Order of two Bloch levels at Γ in a simple cubic lattice with space group Pm3̄m

A particle in the infinite continuum has H = −∇² + V, with

V = 0.1 C₁ − 0.4 C₂
C₁ = cos(x + y) + cos(x − y) + cyclic
C₂ = cos x cos y cos z

Lengths are in units of a/2π and energies of (2πħ/a)²/2m, for a cube of side a. Reciprocal vectors G = (h, j, l) have integer entries, and |G|² = h² + j² + l².

At Bloch vector k = (0, 0, 0), sector A is even under (x, y, z) → (−x, y, z) and (x, −y, z), and odd under (z, y, x). Sector B is even under (−x, y, z) and (−y, −x, z), and odd under (x, y, −z). Bound their lowest levels, E_A and E_B, and Δ = E_B − E_A. “+ cyclic” adds the two images, under x → y → z → x, of all the terms before it in its sum.

Bounds are rounded outwards (lower ones down, upper ones up). Percentages, and bounds on Δ for this V, come from the printed numbers.

Term by term V ≥ −(0.1×6 + 0.4×1) = −1, and subdividing the cell proves V ≥ v = −0.601.

Sector A has symmetrized waves of kinetic energy 1, 2, 4, …, of which nine are needed.

function | kinetic energy t | mean square
f₁ = cos x − cos z | 1 | 1
f₂ = cos x cos y − cos y cos z | 2 | 1/2
f₃ = cos 2x − cos 2z | 4 | 1
f₄ = cos 2x cos y − cos y cos 2z | 5 | 1/2
f₅ = cos 2x cos z − cos x cos 2z | 5 | 1/2
f₆ = cos x cos 2y − cos 2y cos z | 5 | 1/2
f₇ = cos 2x cos y cos z − cos x cos y cos 2z | 6 | 1/4
f₈ = cos 2x cos 2y − cos 2y cos 2z | 8 | 1/2
f₉ = cos 2x cos 2y cos z − cos x cos 2y cos 2z | 9 | 1/4

C₁f₁ = −f₁ + f₄ + f₅
C₂f₁ = −(1/2) f₂ + (1/2) f₇
Vf₁ = −0.1 f₁ + 0.2 f₂ + 0.1 f₄ + 0.1 f₅ − 0.2 f₇
C₁f₂ = −f₂ + (1/2) f₃ + f₇ + (1/2) f₈
C₂f₂ = −(1/4) f₁ + (1/4) f₅ − (1/4) f₆ + (1/4) f₉
Vf₂ = 0.1 f₁ − 0.1 f₂ + 0.05 f₃ − 0.1 f₅ + 0.1 f₆ + 0.1 f₇ + 0.05 f₈ − 0.1 f₉

So f₁ has energy θ = 1 − 0.1 = 0.9, and squared couplings (after normalization) w₂ = 0.2²/2 = 0.02, w₄ = 0.1²/2 = 0.005, w₅ = 0.1²/2 = 0.005 and w₇ = 0.2²/4 = 0.01. Orthogonal to f₁ and f₂, H ≥ t + v ≥ 4 − 0.601 = 3.399. So E = 0.8742 is a lower bound if the Schur complement of H − E on f₁ and f₂ is nonnegative. Each other function lowers that by at most the product of its couplings over t + v − E, which leaves [[a, b], [b, c]], with
a = 0.0258 − 0.01/3.5248 − 0.01/4.5248 ≥ 0.02075
c = 0.5129 − 0.0025/2.5248 − 0.01/3.5248 − 0.0025/4.5248 − 0.00125/6.5248 − 0.0025/7.5248 ≥ 0.50799
|b| = |0.1 + 0.005/3.5248 + 0.005/4.5248| ≤ 0.10253
As a > 0 and ac ≥ b², E_A ≥ 0.8742. From above, f₁ + u f₂ has energy (0.9 + 0.2 u + 0.95 u²)/(1 + 0.5 u²), and u = −0.2 gives E_A ≤ 0.8804.

Sector B starts at t = 1, 2, 3, …, of which ten are needed.

function | t | mean square
g₁ = sin z | 1 | 1/2
g₂ = cos x cos y sin z | 3 | 1/8
g₃ = sin 2z | 4 | 1/2
g₄ = cos 2x sin z + cos 2y sin z | 5 | 1/2
g₅ = cos x sin 2z + cos y sin 2z | 5 | 1/2
g₆ = cos x cos y sin 2z | 6 | 1/8
g₇ = cos 2x sin 2z + cos 2y sin 2z | 8 | 1/2
g₈ = cos 2x cos 2y sin z | 9 | 1/8
g₉ = cos 2x cos y sin 2z + cos x cos 2y sin 2z | 9 | 1/4
g₁₀ = cos 2x cos 2y sin 2z | 12 | 1/8

C₁g₁ = 2 g₂ + g₅
C₂g₁ = (1/2) g₆
Vg₁ = 0.2 g₂ + 0.1 g₅ − 0.2 g₆
C₁g₂ = (1/2) g₁ + (1/2) g₄ + (1/2) g₅ + (1/2) g₈ + (1/2) g₉
C₂g₂ = (1/8) g₃ + (1/8) g₇ + (1/8) g₁₀
Vg₂ = 0.05 g₁ − 0.05 g₃ + 0.05 g₄ + 0.05 g₅ − 0.05 g₇ + 0.05 g₈ + 0.05 g₉ − 0.05 g₁₀

Here θ = 1, and w₂ = 0.2²/4 = 0.01, w₅ = 0.1² = 0.01 and w₆ = 0.2²/4 = 0.01. Keeping g₁ and g₂, with E = 0.99 below 2 − 0.601:
a = 0.01 − 0.01/3.409 − 0.01/4.409 ≥ 0.00479
c = 0.5025 − 0.0025/2.409 − 0.005/3.409 − 0.0025/6.409 − 0.001875/7.409 − 0.000625/10.409 ≥ 0.49929
|b| = |0.05 − 0.005/3.409| ≤ 0.04854
As a > 0 and ac ≥ b², E_B ≥ 0.99. From above, g₁ + u g₂ has energy (1 + 0.1 u + 0.75 u²)/(1 + 0.25 u²), and u = −0.1 gives E_B ≤ 0.9951.

So far 0.1096 ≤ Δ ≤ 0.1209, which already puts A lower. Now let P project on a sector's n functions of least kinetic energy, listed above or not. Ritz's upper bound ignores the rest. Schur's lower bound keeps the couplings to them, but lowers V to −0.601 among them. Aronszajn's lowers W = V + 0.601 ≥ 0 to WP(PWP)⁻¹PW, and also bounds the second level, which Temple's inequality needs.

sector | n | Ritz (upper) | Schur | Aronszajn | Temple | (upper − best lower)/splitting | time
A | 1 | 0.900 | 0.858 | 0.861 | 0.830 | 34% | 5 ms
A | 3 | 0.8804 | 0.8742 | 0.8744 | 0.8569 | 5.2% | 5 ms
A | 7 | 0.875054 | 0.875026 | 0.875026 | 0.874845 | 0.024% | 4 ms
A | 17 | 0.8750293 | 0.8750281 | 0.8750281 | 0.8750162 | 0.0010% | 5 ms
B | 1 | 1.000 | 0.987 | 0.987 | 0.924 | 11% | 5 ms
B | 3 | 0.9951 | 0.9900 | 0.9901 | 0.9774 | 4.3% | 5 ms
B | 8 | 0.990779 | 0.990758 | 0.990759 | 0.990641 | 0.017% | 6 ms
B | 19 | 0.99076121 | 0.99076044 | 0.99076044 | 0.99075241 | 0.00067% | 7 ms

Hence 0.11573114 ≤ Δ ≤ 0.11573311, and A is lower. Among all the levels at this k (uncertified), E_A is shared by bands 2 and 3 and E_B is shared by bands 4 to 6.

First-order perturbation theory gives Δ = 0.1. Second order gives 0.9 − 0.02/1 − 0.01/4 − 0.01/5 ≈ 0.87550 for A, which is provably too high, by about 0.41% of |Δ|. For B it gives 1 − 0.01/2 − 0.01/4 − 0.01/5 ≈ 0.99050, which is provably too low, by about 0.23% of |Δ|.

By Hellmann–Feynman, ⟨C⟩ is a level's slope in that term's amplitude. Every term has mean 0 in g₁. The means in the converged states are uncertified, and the last column is proved.

term | mean in f₁ | in state A | in state B | Δ without the term
C₁ | −1 | −1.06 | −0.14 | [0.0196, 0.0197]
C₂ | 0 | 0.11 | 0.01 | [0.0951, 0.0952]